Lower bounds from smaller clusters, for charges (+3, +2, −2, −3) of masses (1.5, 1, 1, 1) in a plane

Four point charges move in a continuous plane, with H = Σ pᵢ²/2mᵢ + Σᵢ<ⱼ qᵢqⱼ/rᵢⱼ and ħ = 1. Particles 1 to 4 have charges +3, +2, −2, −3 and masses 1.5, 1, 1, 1. E is the bottom of the spectrum, at zero total momentum. Labels such as 13 name groups of particles. Bound E by splitting H.

Bounds are rounded outwards (lower ones down, upper ones up), with each ν in the sums over pairs rounded down. Gaps, and percentages of them, come from the printed numbers.

If H is split into pieces, E is at least the sum of their ground energies. An attraction −g/r with kinetic energy νk²/2, where the momentum k is conjugate to the separation, has the ground energy −2g²/ν. An isolated pair has ν = 1/mᵢ + 1/mⱼ:
attracting pairs | g | ν | energy alone
13 | 6 | 5/3 | −43.2
14 | 9 | 5/3 | −97.2
23 | 4 | 2 | −16
24 | 6 | 2 | −36

Drop the repulsions (12, 34) and divide each particle's kinetic energy equally among its attractions. Rounded down, the pairs get ν₁₃ = ν₁₄ = 5/6; ν₂₃ = ν₂₄ = 1, so E ≥ −2[36/(5/6) + 81/(5/6) + 16/1 + 36/1] = −384.80. Better, particle 1 gives 0.27 to 13 and 0.73 to 14; 2 gives 0.29 to 23 and 0.71 to 24; 3 gives 0.7 to 13 and 0.3 to 23; 4 gives 0.83 to 14 and 0.17 to 24. Then ν₁₃ = ν₂₄ = 0.88; ν₁₄ = 1.316; ν₂₃ = 0.59, and E ≥ −2[2 × 36/0.88 + 81/1.316 + 16/0.59] ≥ −340.98.

At zero total momentum p₁ can be eliminated, and any combination Σcₙpₙ with cⱼ − cᵢ = 1 (and c₁ = 0) is conjugate to the separation of i and j. A semidefinite program picks
k₁₃ = 0.39p₂ + p₃ + 0.21p₄, ν₁₃ = 1.269
k₁₄ = 0.52p₂ + 0.33p₃ + p₄, ν₁₄ = 1.504
k₂₃ = −0.56p₂ + 0.44p₃ − 0.08p₄, ν₂₃ = 1.001
k₂₄ = −0.74p₂ − 0.16p₃ + 0.26p₄, ν₂₄ = 1.365
To three decimals, Σνk² is 1.661p₂² + 1.662p₃² + 1.659p₄² + 1.336p₂·p₃ + 1.336p₂·p₄ + 1.342p₃·p₄, and twice the kinetic energy is 1.667p₂² + 1.667p₃² + 1.667p₄² + 1.333p₂·p₃ + 1.333p₂·p₄ + 1.333p₃·p₄. Unrounded, the latter minus the former is positive semidefinite. So E ≥ −2[36/1.269 + 81/1.504 + 16/1.001 + 36/1.365] ≥ −249.17.

A triple can also keep part of a repulsion. Each takes a positive part of the kinetic form, which fixes its three ν (rounded here, with their shares of the isolated values; the rest of each is spent in triples that lack that pair). Its energy is at least inf (hφ)/φ for its Hamiltonian h and any φ > 0 (Barta). Here log φ is a polynomial of 255 terms in compactified distances, and Bernstein expansions verify the infimum. With optimized shares:
134: potential −5.1/r₁₃ − 4.86/r₁₄ + 5.4/r₃₄, with ν₁₃ = 1.1386 (68%), ν₁₄ = 0.8856 (53%), ν₃₄ = 0.5714 (29%). Its pair 14 alone would have −53.34, and the triple is above −55.852.
234: potential −1.6/r₂₃ − 0.66/r₂₄ + 0.6/r₃₄, with ν₂₃ = 0.6727 (34%), ν₂₄ = 0.3168 (16%), ν₃₄ = 0.0961 (4.8%). Its pair 23 alone would have −7.611, and the triple is above −9.286, by a smaller φ of 71 terms.
123: potential −0.9/r₁₃ − 2.4/r₂₃ + 0.96/r₁₂, with ν₁₃ = 0.3910 (23%), ν₂₃ = 0.9750 (49%), ν₁₂ = 0.1747 (10%). Its pair 23 alone would have −11.82, and the triple is above −12.845.
124: potential −4.14/r₁₄ − 5.34/r₂₄ + 5.04/r₁₂, with ν₁₄ = 0.7756 (47%), ν₂₄ = 1.4252 (71%), ν₁₂ = 0.4536 (27%). Its pair 14 alone would have −44.20, and the triple is above −49.183.
So E ≥ −55.852 − 9.286 − 12.845 − 49.183 ≥ −127.17.

From above, 200 correlated Gaussians give E ≤ −115.65, in ball arithmetic. Relative to that energy:
pieces | E ≥ | gap | seconds
pairs, equal shares | −384.80 | 233% | –
pairs, tuned shares | −340.98 | 195% | –
pairs, mixed momenta | −249.17 | 115% | 0.04
triples | −127.17 | 10% | 310
Thus −127.17 ≤ E ≤ −115.65, from the row for triples. Triples close 91% of the gap that pairs leave.

The rest is uncertified. The triples' own trial energies add up to −124.89, so up to about 20% of their gap comes from bounding them, and the rest from the splitting. With the repulsions dropped, the best triples would give about −240. In the Gaussian state the repulsion is 29.3 (12) and 30.5 (34), or 45% of the pairs' gap of 133.52. Each triple's mean in that state exceeds its bound. The last column is the loss, relative to |E|, of the best splitting without that triple and its copies.
triple | mean | excess, over all copies | loss without it
134 | −52.136 | 3.716 | 26%
234 | −7.290 | 1.996 | under 0.5%
123 | −10.959 | 1.886 | 1.0%
124 | −45.269 | 3.914 | 25%

The relaxations' optimal ⟨1/r⟩, beside the Gaussian state's:
pairs | coupling | pairs' optimum | triples' optimum | Gaussians
12 | +6 | dropped | 5.3 | 4.89
13 | −6 | 18.9 | 9.3 | 6.85
14 | −9 | 23.9 | 19 | 20.2
23 | −4 | 16.0 | 9.1 | 7.80
24 | −6 | 17.6 | 8.7 | 6.16
34 | +6 | dropped | 5.2 | 5.09